Second-order bounds on the occupation of 15σ in CuBr

CuBr has a bond of 2.23 Å, with z pointing from Cu to Br. Ĥ is the Coulomb Hamiltonian of 6 electrons (58 more are frozen) in 11 orbitals: 14σ² 7π⁴ of Hartree–Fock (RHF) in def2-TZVP, and the span of their 8 most occupied MP2 natural virtuals. Its rounded integrals define a finite-basis problem, not the continuum one. Energies are in Eh, with totals counted from E(RHF) = −4211.408 Eh. The Fock levels are 14σ −0.387 (81% on Br), 7π −0.359 (98% on Br), 15σ 0.395, 8π 0.523, 16σ 0.632, 3δ 0.649 and 9π 0.674. Percentages are uncertified weights of orbitals on atoms and, below, of vectors in excitations i → a of the RHF determinant (only the largest are listed).

ψ is the lowest of 2345 ¹A₁ states (in C₂v), and A is the occupation of 15σ, the number of electrons in that orbital. Operators are projected on these states. Enclose ⟨A⟩ in ψ with a width quadratic in the error of the trial states φ: configuration interaction truncated by excitation rank. A sharp floor under the second level may be used. Bounds are rounded outwards. Widths are taken from the printed bounds; other table entries, intermediate steps and diagnostics use unrounded values.

As exceptions, shares of the width and ratios quoted in the text come from the printed numbers. The bound s on the sine of φ's angle to ψ is rounded up.

The one-electron matrix of A has the rounded eigenvalues 0 (×10), 1. Filling the unrounded ones from either end with 3 pairs gives A₋ = 0 ≤ A ≤ A₊ = 2. The second ¹A₁ level (78% 14σ → 15σ), rounded down, is β = 0.432. A verified Cholesky factorization of Ĥ − β plus a rank-one term proves that only ψ lies below it (this step needs the whole matrix, and is not timed below). Let E and a be the means in φ, r = (Ĥ − E)φ, σ = ‖r‖ and f = (A − a)φ. By Temple and Eckart, the sine of φ's angle to ψ is at most s = σ/√(σ² + (β − E)²).

For x ⊥ φ, subtracting [Ĥ, |x⟩⟨φ| − |φ⟩⟨x|] from A leaves ⟨A⟩ unchanged since ψ is an eigenstate (the hypervirial theorem). In φ, the mean becomes a′ = a − 2⟨r, x⟩ and the spread ρ = ‖f − Kx‖, where K is Ĥ − E projected off φ. Splitting ψ along and across φ then puts ⟨A⟩ between a′ ∓ 2sρ + s²(A∓ − a′ ∓ 2σ‖x‖), and solving Kx ≈ f removes the term linear in s.

CISDTQ has E = −0.0983 and σ = 0.01113, so s = 0.01113/√(0.01113² + 0.5303²) ≈ 0.0210. It has a = 0.01447, ‖f‖ = 0.1432 and ⟨r, f⟩ = 0. On f, K has mean 1.2684 and root mean square 1.2875, so the best multiple is x = (1.2684/1.2875²) f = 0.765 f, with ρ = 0.1432×√(1 − (1.2684/1.2875)²) ≈ 0.025. With x minimizing ρ among m vectors f, Kf, …:
m | ms | ρ | ‖x‖ | a′ | 2sρ | lower | upper
0 | – | 0.143 | 0 | 0.01447 | 0.00601 | 0.008 | 0.022
1 | 18 | 0.0245 | 0.110 | 0.01447 | 0.00103 | 0.0134 | 0.0164
2 | 31 | 0.0108 | 0.115 | 0.01454 | 0.000453 | 0.0140 | 0.0159
4 | 53 | 0.00150 | 0.118 | 0.01451 | 6.29×10⁻⁵ | 0.0144 | 0.0155
8 | 80 | 0.000111 | 0.118 | 0.01451 | 4.64×10⁻⁶ | 0.01449 | 0.01539
16 | 130 | 2.31×10⁻⁷ | 0.118 | 0.01451 | 9.70×10⁻⁹ | 0.01449 | 0.01539

At m = 4 the bounds are 0.01451 − 6.29×10⁻⁵ − 0.000440×(0.015 + 0.0026) and 0.01451 + 6.29×10⁻⁵ + 0.000440×(1.985 + 0.0026). The two terms in ρ are then 11% of the width, against 86% at m = 0. The last x is 63% 14σ² → 15σ², 20% 14σ 7π → 15σ 8π and 4.5% 7π² → 15σ², and its largest contributions to a′ − a are 5.9×10⁻⁶ (14σ² 7π³ → 15σ² 8π³), 3.5×10⁻⁶ (14σ² 7π⁴ → 15σ² 8π⁴) and 3.5×10⁻⁶ (14σ² 7π⁴ → 15σ² 8π² 3δ²).

Diagonalization gives 0.01451, from which these errors are counted. Each row uses the first m within 15% of its best width, and the last column divides its width by 0.0145, the distance from RHF's 0 to the uncertified true 0.0145 (A₋ or A₊ marks a bound no better than that):
φ | dimension | σ | s | error of a | of the last a′ | width at m = 0 | m used | lower | upper | relative width
RHF | 1 | 0.412 | 0.691 | −0.015 | −0.015 | 0.96 | 0 | A₋ | 0.96 | 66
CISD | 93 | 0.102 | 0.191 | −0.0019 | −0.00066 | 0.14 | 2 | 0.008 | 0.092 | 5.8
CISDT | 446 | 0.0993 | 0.186 | −0.0016 | −0.00058 | 0.14 | 2 | 0.008 | 0.088 | 5.5
CISDTQ | 1265 | 0.0111 | 0.0210 | −4.0×10⁻⁵ | −7.5×10⁻⁶ | 0.014 | 4 | 0.0144 | 0.0155 | 0.076
CISDTQ5 | 2027 | 0.00886 | 0.0168 | −1.8×10⁻⁵ | −3.6×10⁻⁶ | 0.011 | 8 | 0.01450 | 0.01507 | 0.039

For RHF the commutator gains less than 15%. From CISD to CISDTQ5, s falls 11-fold, the plain width 13-fold and the corrected one 150-fold. The largest changes of occupation from RHF are 14σ −0.036, 7π −0.078, 8π +0.033, 3δ +0.034 and 9π +0.019 (uncertified).

Changing Cu–Br from 2.23 Å, with new orbitals, CISDTQ5 gives:
Cu–Br | RHF | range | s | m | ρ | a′ | lower | upper
2.00 Å | 0 | [0, 2] | 0.015 | 4 | 0.0010 | 0.01045 | 0.01041 | 0.01089
2.50 Å | 0 | [0, 2] | 0.021 | 8 | 0.00026 | 0.01862 | 0.01860 | 0.01944
2.70 Å | 0 | [0, 2] | 0.023 | 8 | 0.00037 | 0.0212 | 0.0211 | 0.0223

So ⟨A⟩ rises at each step from 2.00 Å to 2.70 Å.